Orientation of ⁸⁹Y⁷⁹Br in 40 kV/cm and 200 GW/cm²

Treat ⁸⁹Y⁷⁹Br as a rigid linear rotor with B = 1.82 GHz. A static field of 40 kV/cm acts on its dipole of 2.8 D, and a nonresonant laser of 200 GW/cm², polarized along that field, acts on its polarizability anisotropy of 1.5 Å³ (B3LYP/def2-TZVPPD). The coupling is 0.5034 GHz per D·kV/cm and 0.3163 GHz per Å³·GW/cm². In units of B, rounded, with constants dropped and nuclear spin ignored,

H = J² − 31 cos θ − 52.1 cos²θ,

where θ is the angle between axis and field. The angular momentum J has projection M = 2 on the field. Bound the lowest energy E in this sector, and its ⟨cos θ⟩. All claims are about this model, not about experiment.

Bounds, including derived ones and the tabulated min U and max U, are rounded outwards (lower ones down, upper ones up). Slacks come from the printed numbers.

Put c = cos θ and write the state's θ dependence as (1 − c²)f(c). Then H takes f to −(1 − c²)f″ + 6cf′ + (6 − 31c − 52.1c²)f. Dropping the derivatives gives E ≥ −77.10, from c = 1. The field-free state f = 1 has ⟨c⟩ = 0 and ⟨c²⟩ = 1/7, so E ≤ −1.44.

For f = exp(∫W dc) the local energy is

U = 6 − 31c − 52.1c² + 6cW − (1 − c²)(W′ + W²),

and Barta's inequalities put E between its least and greatest values on [−1, 1]. The least is concave in W, so finding a good polynomial W is a convex problem.

W = 5.2 gives U = −21.04 + 0.2c − 25.06c², with minima −46.3 at c = −1 and −45.9 at c = 1.

W = 5.3 + 1.7c gives U = −23.79 − 17.22c − 15c² + 18.02c³ + 2.89c⁴, with minima −36.700 at c = −1 and −36.759 at c = 0.81.

W = 5.9506 + 1.6342c − 0.784c² gives U ≈ −31.04384 − 13.17734c + 1.40897c² + 15.73937c³ − 7.27459c⁴ − 2.56243c⁵ + 0.61466c⁶, with minima −36.2944 at c = −1, −36.2948 at c = 0.75 and −36.2952 at c = 1.

In the table, Ritz's upper bound uses a polynomial f of one degree more than W. Degree 25 gives E ≤ −36.23266886, which is 34.8 below the field-free state's energy. Slack is the distance from min U up to that bound, relative to 34.8. The moments are those of the dual optimum, an uncertified distribution on the lowest points of U.

degree of W | min U | slack | max U | Ritz | ⟨c⟩ | ⟨c²⟩ | time
0 | −47 | 31% | −21 | −15 | 0.000 | 1.000 | 30 ms
1 | −36.76 | 1.5% | −20 | −25 | 0.751 | 0.663 | 40 ms
2 | −36.296 | 0.18% | −26.4 | −31.5 | 0.790 | 0.648 | 60 ms
3 | −36.2369 | 0.012% | −30.6 | −34.4 | 0.795 | 0.647 | 100 ms
5 | −36.232733 | 0.00018% | −34.3 | −36.11 | 0.795 | 0.647 | 200 ms
7 | −36.2326705 | 4.7×10⁻⁶% | −35.50 | −36.2293 | 0.795 | 0.647 | 300 ms

The state of degree 25 has ⟨c⟩ = 0.795 and ⟨c²⟩ = 0.647. Altogether −36.2326705 ≤ E ≤ −36.23266886, or about −65.94 GHz for ⁸⁹Y⁷⁹Br. Barta's lower bound is closer than Ritz's upper one in every row. The constant W = 31/6 would make U flat, and the bound exact, if the cos²θ coupling were W² ≈ 26.7 in place of 52.1.

E is concave in the coupling x = 31 of cos θ, with slope −⟨cos θ⟩. Lower bounds on either side (each from its own W), with the Ritz bound at x (rounded up), therefore enclose the slope. W of degree 0 gives E ≥ −48 at x = 1 and E ≥ −61 at 61, so (−48 + 36)/30 ≤ ⟨cos θ⟩ ≤ (−36 + 61)/30, or −0.4 ≤ ⟨cos θ⟩ ≤ 0.9. W of degree 1 gives E ≥ −15.2 at x = 1 and E ≥ −60.6 at 61, so (−15.2 + 36.2)/30 ≤ ⟨cos θ⟩ ≤ (−36.2 + 60.6)/30, or 0.70 ≤ ⟨cos θ⟩ ≤ 0.82. W of degree 7 gives E ≥ −36.2088093 at x = 30.97 and E ≥ −36.2565323 at 31.03, so (−36.2088093 + 36.2326688)/0.03 ≤ ⟨cos θ⟩ ≤ (−36.2326688 + 36.2565323)/0.03, or 0.79531 ≤ ⟨cos θ⟩ ≤ 0.79545. The mean dipole of ⁸⁹Y⁷⁹Br along the field is between 2.22686 and 2.22726 D.

Gaps and ratios use the printed bounds unless stated. Intermediate decimals and uncertified values are each rounded from full precision. The final lower bound is the table's at degree 7.